From DG towards DQG, one inequality at a time: H₂PPH with its H1–P1–P2–H2 dihedral at 60°, (7e, 6o)

The model geometry is C1, with these bond lengths in Å: P1–P2 2.19; P1–H1 1.43; P2–H2 1.42; P2–H3 1.42. Angles: H2–P2–P1 96°, H3–P2–P1 99°, H1–P1–P2 92°. Dihedrals: H2–P2–P1–H1 160°, H3–P2–P1–H1 64°. From there the two halves turn rigidly about P1–P2, until the dihedral H1–P1–P2–H2 is 60°. H is the Coulomb Hamiltonian of 7 electrons in the 6 natural orbitals of a doublet CASSCF/cc-pVDZ solution, with 13 inner orbitals kept full. This finite model is defined by its integrals in double precision, and its lower bounds say nothing about the continuum.

Orbitals (main atomic weights):
1: σ(P1–P2); P1 3s 57%, P2 3p 23%
2: σ(P1–P2); P1 3p 44%, P2 3p 26%
3: σ(P2–H2); P2 3p 44%, H2 1s 40%
4: P1 3p
5: σ*(P1–P2); P1 3p 38%, P2 3p 25%, non-valence 18%
6: σ*(P2–H2); P2 3p 44%, H2 1s 41%

The determinant Φ with occupations |222100⟩ and unpaired spins up lies at −683.1877 hartree. E is H's lowest doublet eigenvalue, in millihartree (mEh) from there, and −E will be called the correlation energy. Starting from the DG lower bound, how much does each short violated inequality of type Q buy?

Energy bounds are rounded outwards (lower ones down, upper ones up). The gaps and percentages that follow come from the printed numbers.

⟨H⟩ is linear in the one- and two-electron density matrices (the moments), so its minimum under conditions that every state obeys is a lower bound, here certified in interval arithmetic. The minimizing moments are called the optimum. With annihilators a, occupations n = a†a and their total N, ⟨B†B⟩ ≥ 0 for any linear combination B of monomials aa (D), a†a† (Q) or a†a (G). With S_z = S = 1/2, the sum rules are ⟨X(N↑ − 4)⟩ = ⟨X(N↓ − 3)⟩ = ⟨XS₊⟩ = 0 for X = 1 or a†a.

Full CI (210 doublet functions) gives a state Ψ with the leading weights |222100⟩ 0.971, |220102⟩ 0.0068, |202120⟩ 0.0058, |122110⟩ 0.0046, |211111⟩ 0.0025, |211120⟩ 0.0016 and occupations 1.991, 1.981, 1.977, 1.000, 0.028, 0.022. Ψ proves E ≤ −31.28 and is numerically exact, so a lower bound's gap to that is its own slack. DG gives E ≥ −37.88, a gap of 21% of the correlation energy, and DQG gives E ≥ −33.50 (7.1%, in 0.7 s). Each step below finds a few monomials that expose a violation in the last optimum, imposes the condition on all their combinations (a small block of its matrix), and minimizes again. Progress is given as a share of the way from DG to DQG. Moments are uncertified, and those of the DG optimum include the occupations 1.986, 1.974, 1.970, 1.006, 0.037, 0.027.

Step 1. The optimum violates Q on orbitals 1, 2 [σ(P1–P2)] and 5 [σ*(P1–P2)]. Take B₁ = a†₅↑a†₅↓, B₂ = a†₂↑a†₂↓ and B₃ = a†₁↑a†₁↓.
rounded mean of | Ψ | DG
B₁†B₁ = (1−n₅↑)(1−n₅↓) = 1 − n₅↑ − n₅↓ + n₅↑n₅↓ | 0.981 | 0.978
B₂†B₂ = (1−n₂↑)(1−n₂↓) = 1 − n₂↑ − n₂↓ + n₂↑n₂↓ | 0.006 | 0.007
B₃†B₃ = (1−n₁↑)(1−n₁↓) = 1 − n₁↑ − n₁↓ + n₁↑n₁↓ | 0.001 | 0.003
B₁†B₂ = a₅↓a₅↑a†₂↑a†₂↓ = a†₂↑a†₂↓a₅↓a₅↑ | −0.076 | −0.090
B₁†B₃ = a₅↓a₅↑a†₁↑a†₁↓ = a†₁↑a†₁↓a₅↓a₅↑ | −0.035 | −0.064
B₂†B₃ = a₂↓a₂↑a†₁↑a†₁↓ = a†₁↑a†₁↓a₂↓a₂↑ | 0.003 | −0.001
For B = B₁ + 5B₂ + 5B₃, the last column gives ⟨B†B⟩ = 0.978 + 25×0.007 + 25×0.003 − 10×0.090 − 10×0.064 − 50×0.001 = −0.362, against 0.196 in Ψ. Then E ≥ −37.15, up by 0.73, and 17% of the way.

Step 2. The optimum violates Q on orbitals 3 [σ(P2–H2)], 4 [P1 3p], 5 [σ*(P1–P2)] and 6 [σ*(P2–H2)]. Take B₁ = a†₄↑a†₅↑ and B₂ = a†₃↑a†₆↑.
rounded mean of | Ψ | after step 1
B₁†B₁ = (1−n₄↑)(1−n₅↑) = 1 − n₄↑ − n₅↑ + n₄↑n₅↑ | 0.0010 | 0.0009
B₂†B₂ = (1−n₃↑)(1−n₆↑) = 1 − n₃↑ − n₆↑ + n₃↑n₆↑ | 0.0023 | 0.0005
B₁†B₂ = a₅↑a₄↑a†₃↑a†₆↑ = a†₃↑a†₆↑a₅↑a₄↑ | 0.0011 | 0.0025
In the last column the cross term's size exceeds the Cauchy–Schwarz limit √(0.0009×0.0005) = 0.0007. For B = B₁ − B₂, ⟨B†B⟩ = 0.0009 + 0.0005 − 2×0.0025 = −0.0036, against 0.0011 in Ψ. Then E ≥ −37.07, up by 0.08, and 18% of the way.

Step 3. The optimum violates Q on orbitals 2 [σ(P1–P2)], 4 [P1 3p], 5 [σ*(P1–P2)] and 6 [σ*(P2–H2)]. Take B₁ = a†₄↑a†₆↑ and B₂ = a†₂↑a†₅↑.
rounded mean of | Ψ | after step 2
B₁†B₁ = (1−n₄↑)(1−n₆↑) = 1 − n₄↑ − n₆↑ + n₄↑n₆↑ | 0.0034 | 0.0027
B₂†B₂ = (1−n₂↑)(1−n₅↑) = 1 − n₂↑ − n₅↑ + n₂↑n₅↑ | 0.0014 | −0.0006
B₁†B₂ = a₆↑a₄↑a†₂↑a†₅↑ = a†₂↑a†₅↑a₆↑a₄↑ | −0.0007 | −0.0027
The last column's −0.0006 for B₂ is already impossible, and the cross term makes it worse. For B = B₁ + B₂, ⟨B†B⟩ = 0.0027 − 0.0006 − 2×0.0027 = −0.0033, against 0.0034 in Ψ. Then E ≥ −36.94, up by 0.13, and 21% of the way.

Step 4. The optimum violates Q on orbitals 2 [σ(P1–P2)], 3 [σ(P2–H2)] and 5 [σ*(P1–P2)]. Take B₁ = a†₃↑a†₅↑ and B₂ = a†₂↑a†₅↑.
rounded mean of | Ψ | after step 3
B₁†B₁ = (1−n₃↑)(1−n₅↑) = 1 − n₃↑ − n₅↑ + n₃↑n₅↑ | 0.0088 | 0.0055
B₂†B₂ = (1−n₂↑)(1−n₅↑) = 1 − n₂↑ − n₅↑ + n₂↑n₅↑ | 0.0014 | 0.0008
B₁†B₂ = −(1 − n₅↑)a†₂↑a₃↑ | −0.0026 | −0.0042
In the last column the cross term's size exceeds the Cauchy–Schwarz limit √(0.0055×0.0008) = 0.0021. For B = B₁ + B₂, ⟨B†B⟩ = 0.0055 + 0.0008 − 2×0.0042 = −0.0021, against 0.0050 in Ψ. Then E ≥ −36.84, up by 0.10, and 24% of the way.

Step 5. The optimum violates Q on orbitals 2 [σ(P1–P2)], 3 [σ(P2–H2)], 4 [P1 3p], 5 [σ*(P1–P2)] and 6 [σ*(P2–H2)]. Take B₁ = a†₃↑a†₅↑, B₂ = a†₂↑a†₆↑ and B₃ = a†₄↑a†₅↑.
rounded mean of | Ψ | after step 4
B₁†B₁ = (1−n₃↑)(1−n₅↑) = 1 − n₃↑ − n₅↑ + n₃↑n₅↑ | 0.0088 | 0.0059
B₂†B₂ = (1−n₂↑)(1−n₆↑) = 1 − n₂↑ − n₆↑ + n₂↑n₆↑ | 0.0075 | 0.0058
B₃†B₃ = (1−n₄↑)(1−n₅↑) = 1 − n₄↑ − n₅↑ + n₄↑n₅↑ | 0.0010 | 0.0006
B₁†B₂ = a₅↑a₃↑a†₂↑a†₆↑ = a†₂↑a†₆↑a₅↑a₃↑ | −0.0039 | −0.0049
B₁†B₃ = −(1 − n₅↑)a†₄↑a₃↑ | 0.0018 | 0.0021
B₂†B₃ = a₆↑a₂↑a†₄↑a†₅↑ = a†₄↑a†₅↑a₆↑a₂↑ | 0.0004 | 0.0025
For B = B₁ + B₂ − B₃, the last column gives ⟨B†B⟩ = 0.0059 + 0.0058 + 0.0006 − 2×0.0049 − 2×0.0021 − 2×0.0025 = −0.0067, against 0.0051 in Ψ. Then E ≥ −36.66, up by 0.18, and 28% of the way.

Step 6. The optimum violates Q on orbitals 1 [σ(P1–P2)] and 5 [σ*(P1–P2)]. For B = a†₁↑a†₅↑, B†B = (1−n₁↑)(1−n₅↑) = 1 − n₁↑ − n₅↑ + n₁↑n₅↑ has the mean 0.0002 in Ψ, but −0.0013 in that optimum. Then E ≥ −36.58, up by 0.08, and 30% of the way.

Step 7. The optimum violates Q on orbitals 1 [σ(P1–P2)] and 5 [σ*(P1–P2)]. Take B₁ = a†₅↑a†₅↓ and B₂ = a†₁↓a†₅↑.
rounded mean of | Ψ | after step 6
B₁†B₁ = (1−n₅↑)(1−n₅↓) = 1 − n₅↑ − n₅↓ + n₅↑n₅↓ | 0.9814 | 0.9785
B₂†B₂ = (1−n₁↓)(1−n₅↑) = 1 − n₁↓ − n₅↑ + n₁↓n₅↑ | 0.0016 | −0.0004
B₁†B₂ = (1 − n₅↑)a†₁↓a₅↓ | 0.0277 | 0.0331
The last column's −0.0004 for B₂ is already impossible, and the cross term makes it worse. For B = B₁ − 17B₂, ⟨B†B⟩ = 0.9785 − 289×0.0004 − 34×0.0331 = −0.2625, against 0.5020 in Ψ. Then E ≥ −36.52, up by 0.06, and 31% of the way.

Step 8. The optimum violates Q on orbitals 1, 2 [σ(P1–P2)], 3 [σ(P2–H2)] and 5 [σ*(P1–P2)]. Take B₁ = a†₅↑a†₅↓, B₂ = a†₂↓a†₃↑ and B₃ = a†₁↑a†₁↓.
rounded mean of | Ψ | after step 7
B₁†B₁ = (1−n₅↑)(1−n₅↓) = 1 − n₅↑ − n₅↓ + n₅↑n₅↓ | 0.9814 | 0.9790
B₂†B₂ = (1−n₂↓)(1−n₃↑) = 1 − n₂↓ − n₃↑ + n₂↓n₃↑ | 0.0027 | 0.0054
B₃†B₃ = (1−n₁↑)(1−n₁↓) = 1 − n₁↑ − n₁↓ + n₁↑n₁↓ | 0.0014 | 0.0032
B₁†B₂ = a₅↓a₅↑a†₂↓a†₃↑ = a†₂↓a†₃↑a₅↓a₅↑ | 0.0284 | 0.0326
B₁†B₃ = a₅↓a₅↑a†₁↑a†₁↓ = a†₁↑a†₁↓a₅↓a₅↑ | −0.0352 | −0.0479
B₂†B₃ = a₃↑a₂↓a†₁↑a†₁↓ = a†₁↑a†₁↓a₃↑a₂↓ | −0.0013 | 0.0029
For B = B₁ − 7B₂ + 10B₃, the last column gives ⟨B†B⟩ = 0.9790 + 49×0.0054 + 100×0.0032 − 14×0.0326 − 20×0.0479 − 140×0.0029 = −0.2568, against 0.3341 in Ψ. Then E ≥ −36.44, up by 0.08, and 33% of the way.

Step 9. The optimum violates Q on orbitals 1 [σ(P1–P2)], 4 [P1 3p] and 5 [σ*(P1–P2)]. Take B₁ = a†₄↑a†₅↓ and B₂ = a†₁↑a†₄↓.
rounded mean of | Ψ | after step 8
B₁†B₁ = (1−n₄↑)(1−n₅↓) = 1 − n₄↑ − n₅↓ + n₄↑n₅↓ | 0.0044 | 0.0046
B₂†B₂ = (1−n₁↑)(1−n₄↓) = 1 − n₁↑ − n₄↓ + n₁↑n₄↓ | 0.0024 | 0.0016
B₁†B₂ = a₅↓a₄↑a†₁↑a†₄↓ = a†₁↑a†₄↓a₅↓a₄↑ | 0.0021 | 0.0037
In the last column the cross term's size exceeds the Cauchy–Schwarz limit √(0.0046×0.0016) = 0.0027. For B = B₁ − B₂, ⟨B†B⟩ = 0.0046 + 0.0016 − 2×0.0037 = −0.0012, against 0.0026 in Ψ. Then E ≥ −36.41, up by 0.03, and 34% of the way.

Step 10. The optimum violates Q on orbitals 1, 2 [σ(P1–P2)], 3 [σ(P2–H2)] and 5 [σ*(P1–P2)]. Take B₁ = a†₅↑a†₅↓, B₂ = a†₂↑a†₃↓ and B₃ = a†₁↑a†₁↓.
rounded mean of | Ψ | after step 9
B₁†B₁ = (1−n₅↑)(1−n₅↓) = 1 − n₅↑ − n₅↓ + n₅↑n₅↓ | 0.9814 | 0.9789
B₂†B₂ = (1−n₂↑)(1−n₃↓) = 1 − n₂↑ − n₃↓ + n₂↑n₃↓ | 0.0027 | 0.0045
B₃†B₃ = (1−n₁↑)(1−n₁↓) = 1 − n₁↑ − n₁↓ + n₁↑n₁↓ | 0.0014 | 0.0031
B₁†B₂ = a₅↓a₅↑a†₂↑a†₃↓ = a†₂↑a†₃↓a₅↓a₅↑ | −0.0280 | −0.0266
B₁†B₃ = a₅↓a₅↑a†₁↑a†₁↓ = a†₁↑a†₁↓a₅↓a₅↑ | −0.0352 | −0.0450
B₂†B₃ = a₃↓a₂↑a†₁↑a†₁↓ = a†₁↑a†₁↓a₃↓a₂↑ | 0.0013 | −0.0025
For B = B₁ + 8B₂ + 11B₃, the last column gives ⟨B†B⟩ = 0.9789 + 64×0.0045 + 121×0.0031 − 16×0.0266 − 22×0.0450 − 176×0.0025 = −0.2136, against 0.3300 in Ψ. Then E ≥ −36.38, up by 0.03, and 34% of the way.

Some later steps, taken in the same way:
step | type | the block's lowest eigenvalue | E ≥ | of the way | gap over −E
15 | Q | −0.00069 | −36.26 | 37% | 16%
20 | Q | −0.00068 | −36.04 | 42% | 15%
30 | Q | −0.00053 | −35.79 | 48% | 14%
40 | Q | −0.00024 | −35.70 | 50% | 14%

At step 10, withdrawing the block of step 1, 2, 3, 4, 5, 6, 7, 8, 9 or 10 would cost 0.68, 0.12, 0.05, 0.17, 0.16, 0.06, 0.06, 0.08, 0.04 or 0.03 mEh. After step 40, the whole matrix still has an eigenvalue of −0.0086 in Q.